A relativistic kinetic energy with a quartic potential in three dimensions

(a) A particle in three dimensions has H = √(p² + M²) + V with M = 0 and V = 9r⁴ + r²/4 − r/4 (ħ = c = 1). Enclose its lowest energy E₀ with angular momentum ℓ = 1.
(b) As in (a), with V = 9r⁴ + r²/4 − 2r.
(c) As in (a), with V = 9r⁴ + r²/4 − 4r.

Bounds are rounded outwards (lower ones down, upper ones up), and Kato's constant is rounded down. Gaps and percentages come from the rounded numbers as printed.

(a) Writing ψ = rYf(r), with Y a spherical harmonic, makes f a radial function in 5 dimensions, on which |p| acts as it does there. As e^(−t|p|) preserves positivity, Barta's |p| ≥ (|p|φ)/φ holds for φ > 0. On the Poisson kernel b(b² + r²)^(−3), and on its integral over b, |p| acts as −∂/∂b.

Kato's inequality has the constant π/2 > 25/16 here, so |p| ≥ (25/16)/r. With U = V + (25/16)/r,
  r(U − 7/2) = 9r⁵ + r³/4 − r²/4 − 7r/2 + 25/16 = (r − 1/2)²(9r³ + 9r² + 7r + 9/4) + (9/4)(r − 2/3)² ≥ 0
so E₀ ≥ 7/2 = 3.5.

φ = (4/9 + r²)^(−2) gives |p| ≥ (8/3)/(4/9 + r²). With U = V + (8/3)/(4/9 + r²),
  (9r² + 4)(U − 17/4) = 81r⁶ + 153r⁴/4 − 9r³/4 − 149r²/4 − r + 7 = (r − 1/2)²(81r⁴ + 81r³ + 99r² + 153r/2 + 7/16) + (225/16)(r − 7/10)² ≥ 0
so E₀ ≥ 17/4 = 4.25.

φ = (4/9 + r²)^(−3) gives |p| ≥ (10/3 − 3r²/2)/(4/9 + r²). With U = V + (10/3 − 3r²/2)/(4/9 + r²),
  (9r² + 4)(U − 9/2) = 81r⁶ + 153r⁴/4 − 9r³/4 − 53r² − r + 12 = (r − 3/5)²(81r⁴ + 31475r³/324 + 3275r²/27 + 325r/3 + 100/3) + 89r⁵/1620 + 3931r⁴/900 ≥ 0
so E₀ ≥ 9/2 = 4.5.

Upper bound. The state f = e^(−a²r²/2) has ⟨H⟩ = 8a/(3√π) + 315/(4a⁴) + 5/(8a²) − 2/(3√π·a). That is least near a = 2.91, and a = 3 gives E₀ ≤ 8/√π + 35/36 + 5/72 − 2/(9√π) = 25/24 + 70/(9√π) < 5.43.

So 4.50 ≤ E₀ ≤ 5.43, a gap of 17% of the height above M + min V (5.44). Numerically (uncertified) E₀ ≈ 5.408. On the same scale the lower bounds 3.50, 4.25 and 4.50 miss it by 35%, 21% and 17%, and the upper by 0.40%.

(b) Kato's inequality has the constant π/2 > 25/16 here, so |p| ≥ (25/16)/r. With U = V + (25/16)/r,
  r(U − 5/2) = 9r⁵ + r³/4 − 2r² − 5r/2 + 25/16 = (r − 3/5)²(9r³ + 54r²/5 + 997r/100 + 519/250) + 4(r − 9/20)² + r/500 + 257/50000 ≥ 0
so E₀ ≥ 5/2 = 2.5.

φ = (1/4 + r²)^(−2) gives |p| ≥ 2/(1/4 + r²). With U = V + 2/(1/4 + r²),
  (4r² + 1)(U − 13/4) = 36r⁶ + 10r⁴ − 8r³ − 51r²/4 − 2r + 19/4 = r(r − 3/5)²(36r³ + 216r²/5 + 1222r/25 + 4388/125) + (5889/500)(r − 5/8)² + 4253r/50000 + 191/1280 ≥ 0
so E₀ ≥ 13/4 = 3.25.

φ = (25/36 + r²)^(−3) gives |p| ≥ (25/6 − 6r²/5)/(25/36 + r²). With U = V + (25/6 − 6r²/5)/(25/36 + r²),
  (36r² + 25)(U − 71/20) = 324r⁶ + 234r⁴ − 72r³ − 659r²/4 − 50r + 245/4 = (r − 7/12)²(324r⁴ + 378r³ + 2259r²/4 + 1833r/4 + 11373/64) + 533r/384 + 2401/3072 ≥ 0
so E₀ ≥ 71/20 = 3.55.

Upper bound. The state f = e^(−a²r²/2) has ⟨H⟩ = 8a/(3√π) + 315/(4a⁴) + 5/(8a²) − 16/(3√π·a). That is least near a = 2.80, and a = 8/3 gives E₀ ≤ 64/(9√π) + 25515/16384 + 45/512 − 2/√π < 4.53.

So 3.55 ≤ E₀ ≤ 4.53, a gap of 20% of the height above M + min V (5.01). Numerically (uncertified) E₀ ≈ 4.468. On the same scale the lower bounds 2.50, 3.25 and 3.55 miss it by 39%, 24% and 18%, and the upper by 1.2%.

(c) Kato's inequality has the constant π/2 > 25/16 here, so |p| ≥ (25/16)/r. With U = V + (25/16)/r,
  r(U − 29/20) = 9r⁵ + r³/4 − 4r² − 29r/20 + 25/16 = (r − 3/5)²(9r³ + 54r²/5 + 997r/100 + 769/250) + (r − 337/500)² + 27/31250 ≥ 0
so E₀ ≥ 29/20 = 1.45.

φ = (1/4 + r²)^(−2) gives |p| ≥ 2/(1/4 + r²). With U = V + 2/(1/4 + r²),
  (4r² + 1)(U − 2) = 36r⁶ + 10r⁴ − 16r³ − 31r²/4 − 4r + 6 = r(r − 2/3)²(36r³ + 48r² + 58r + 40) + (713/36)(r − 392/713)² + 86/6417 ≥ 0
so E₀ ≥ 2.

φ = (1 + r²)^(−3) gives |p| ≥ (5 − r²)/(1 + r²). With U = V + (5 − r²)/(1 + r²),
  (r² + 1)(U − 11/5) = 9r⁶ + 37r⁴/4 − 4r³ − 59r²/20 − 4r + 14/5 = (r − 3/5)²(9r⁴ + 54r³/5 + 1897r²/100 + 400r/27 + 70/9) + 413r³/6750 + 138r²/625 ≥ 0
so E₀ ≥ 11/5 = 2.2.

Upper bound. The state f = e^(−a²r²/2) has ⟨H⟩ = 8a/(3√π) + 315/(4a⁴) + 5/(8a²) − 32/(3√π·a). That is least near a = 2.68, and a = 8/3 gives E₀ ≤ 64/(9√π) + 25515/16384 + 45/512 − 4/√π < 3.401.

So 2.200 ≤ E₀ ≤ 3.401, a gap of 25% of the height above M + min V (4.72). Numerically (uncertified) E₀ ≈ 3.3381. On the same scale the lower bounds 1.450, 2.000 and 2.200 miss it by 40%, 28% and 24%, and the upper by 1.3%.